The equation of state of the extended Hubbard model on a branched chain with four sites per cell

Spin-½ electrons move on an infinite one-dimensional lattice with sites A, B, C and D in each cell. Each cell's bonds, with the far end's cell offset in brackets, are of three types:
  α: A–C
  β: B–D
  γ: C–D, B–C(1)
Coordination numbers are 1 for A, 2 for B and D, and 3 for C.

  H = Σ_bonds [−t T_ij + V n_i n_j] + Σ_sites U d_i,

with T_ij = Σ_σ (c†_iσ c_jσ + h.c.), n_i = n_i↑ + n_i↓ and d_i = n_i↑ n_i↓. Here t = 1, V = −0.5 and U = 8. Let e(n) be the ground-state energy per site at n electrons per site. What do bounds on it prove about the chemical potential, the charge gap at n = 3/4 and phase separation?

Bounds are rounded outwards (lower ones down, upper ones up), and the lines' intercepts down; a tiny safety margin can shift even round values. Percentages come from the printed numbers.

Lower bounds come from Anderson's argument. In a symmetry-averaged state equivalent terms have equal means, so one cell of H − μ Σ n_i has the same mean as any cluster operator h with the same total coefficient for each type of term. That mean is at least the lowest level of h over all particle numbers. The equivalent sites are B ~ D. The coefficients are optimized on the sites A0 B0 C0 D0, and then on B0 A1 B1 C1 D1 A2 C2 D2, there with T_ij and S_i·S_j allowed on further pairs (S_i the spin at i), in 6 s a point. Sites are named by position, so B1 is site B of cell 1. Upper bounds are from matrix-product states of bond dimension up to 56. The gap between the two is given relative to the energy that the upper bound gains over uncorrelated sites, filled at random so as to minimize just the on-site terms.

At n = 3/4, with sites numbered from 1 as listed, the coefficients on four sites, at μ = 0, round to
  h = −T_13 − T_24 − 2 T_34 + 8 d_1 + 2.8 d_2 + 13.2 d_4 + 8 d_3 − 0.5 n_1 n_3 − 0.5 n_2 n_4 − n_3 n_4 + 0.08 n_2 − 0.08 n_4.
With 0, 1, 2, … electrons the lowest levels are about 0.00, −2.44, −3.80, −4.070, −3.77, −1.18, 5.23, 13.07, 24.00. The proved minimum gives e ≥ −4.0704/4 = −1.0176.

The table's other lower bounds, including all those on 8 sites, come from separate certificates that are not shown. Unless stated otherwise, what follows uses the better lower bound in each row. Each certificate holds at every density, as a line of slope μ below e(n).
n | lower bound, 4 sites | lower bound, 8 sites | upper bound | uncorrelated sites | gap | the better bound's line
1/8 | −0.2713 | −0.2713 | −0.2637 | −0.0078 | 3.0% | −0.0001 − 2.17n
1/4 | −0.5426 | −0.5120 | −0.4950 | −0.0313 | 3.7% | −0.0775 − 1.738n
1/2 | −0.9162 | −0.8261 | −0.8055 | −0.1250 | 3.0% | −0.3831 − 0.886n
3/4 | −1.0176 | −0.9047 | −0.8888 | −0.2813 | 2.6% | −0.8972 − 0.01n
1 | −0.8918 | −0.8112 | −0.8083 | −0.5000 | 0.94% | −3.6262 + 2.815n
5/4 | 0.4513 | 0.5558 | 0.5755 | 1.2188 | 3.1% | −6.9617 + 6.014n
3/2 | 2.1124 | 2.1856 | 2.2001 | 2.8750 | 2.1% | −8.4629 + 7.099n
13/8 | 3.0545 | 3.0893 | 3.0997 | 3.6797 | 1.8% | −8.8724 + 7.361n
7/4 | 3.9999 | 4.0221 | 4.0354 | 4.4688 | 3.1% | −9.5667 + 7.765n
Exactly, e(0) = 0 and e(2) = 6.

Since e is convex, its slopes on either side of n lie between those of any chords to a lower and a higher density. The best chords give:
  n = 1/8: μ ≥ (−0.2713 − 0)/0.125 ≥ −2.18 and μ ≤ (−0.4950 + 0.2713)/0.125 ≤ −1.78
  n = 1/4: μ ≥ (−0.5120 + 0.2637)/0.125 ≥ −1.99 and μ ≤ (−0.8055 + 0.5120)/0.25 ≤ −1.17
  n = 1/2: μ ≥ (−0.8261 + 0.4950)/0.25 ≥ −1.33 and μ ≤ (−0.8888 + 0.8261)/0.25 ≤ −0.25
  n = 3/4: μ ≥ (−0.9047 + 0.8055)/0.25 ≥ −0.40 and μ ≤ (−0.8083 + 0.9047)/0.25 ≤ 0.39
  n = 1: μ ≥ (−0.8112 + 0.8888)/0.25 ≥ 0.31 and μ ≤ (0.5755 + 0.8112)/0.25 ≤ 5.55
  n = 5/4: μ ≥ (0.5558 + 0.8083)/0.25 ≥ 5.45 and μ ≤ (2.2001 − 0.5558)/0.25 ≤ 6.58
  n = 3/2: μ ≥ (2.1856 − 0.5755)/0.25 ≥ 6.44 and μ ≤ (3.0997 − 2.1856)/0.125 ≤ 7.32
  n = 13/8: μ ≥ (3.0893 − 2.2001)/0.125 ≥ 7.11 and μ ≤ (4.0354 − 3.0893)/0.125 ≤ 7.57
  n = 7/4: μ ≥ (4.0221 − 3.0997)/0.125 ≥ 7.37 and μ ≤ (6 − 4.0221)/0.25 ≤ 7.92
The charge gap at n = 3/4, the jump of the slope, is at most 0.39 + 0.40 = 0.79. Chords cannot show that it is positive.

If two densities coexist, e is linear between them. That rules out these pairs, and any that enclose them:
  0 and 1/4: mixed with weights 1/2 and 1/2, they have energy at least −0.2560, but e(1/8) ≤ −0.2637;
  1/8 and 1/2: mixed with weights 2/3 and 1/3, they have energy at least −0.4563, but e(1/4) ≤ −0.4950;
  1/4 and 3/4: mixed with weights 1/2 and 1/2, they have energy at least −0.7084, but e(1/2) ≤ −0.8055;
  1/2 and 1: mixed with weights 1/2 and 1/2, they have energy at least −0.8187, but e(3/4) ≤ −0.8888;
  3/4 and 5/4: mixed with weights 1/2 and 1/2, they have energy at least −0.1745, but e(1) ≤ −0.8083;
  1 and 3/2: mixed with weights 1/2 and 1/2, they have energy at least 0.6872, but e(5/4) ≤ 0.5755;
  5/4 and 13/8: mixed with weights 1/3 and 2/3, they have energy at least 2.2448, but e(3/2) ≤ 2.2001;
  3/2 and 7/4: mixed with weights 1/2 and 1/2, they have energy at least 3.1038, but e(13/8) ≤ 3.0997;
  13/8 and 2: mixed with weights 2/3 and 1/3, they have energy at least 4.0595, but e(7/4) ≤ 4.0354.

At a given μ the density minimizes e − μn. A line a + sn and a trial value Φ of e − μn then require a + (s − μ)n ≤ Φ.
  At μ = 0 the state with n = 3/4 reaches −0.8888, so n ≥ (−0.8888 + 0.3831)/(−0.886) ≥ 0.57 and n ≤ (−0.8888 + 3.6262)/2.815 ≤ 0.98.
  At μ = 2 the state with n = 1 reaches −2.8083, so n ≥ (−2.8083 + 0.8972)/(−0.01 − 2) ≥ 0.95 and n ≤ (−2.8083 + 3.6262)/(2.815 − 2) ≤ 1.01.
  At μ = 4 the state with n = 1 reaches −4.8083, so n ≥ (−4.8083 + 3.6262)/(2.815 − 4) ≥ 0.99 and n ≤ (−4.8083 + 6.9617)/(6.014 − 4) ≤ 1.07.
  At μ = 6 the state with n = 5/4 reaches −6.9245, so n ≥ (−6.9245 + 3.6262)/(2.815 − 6) ≥ 1.03 and n ≤ (−6.9245 + 8.4629)/(7.099 − 6) ≤ 1.40.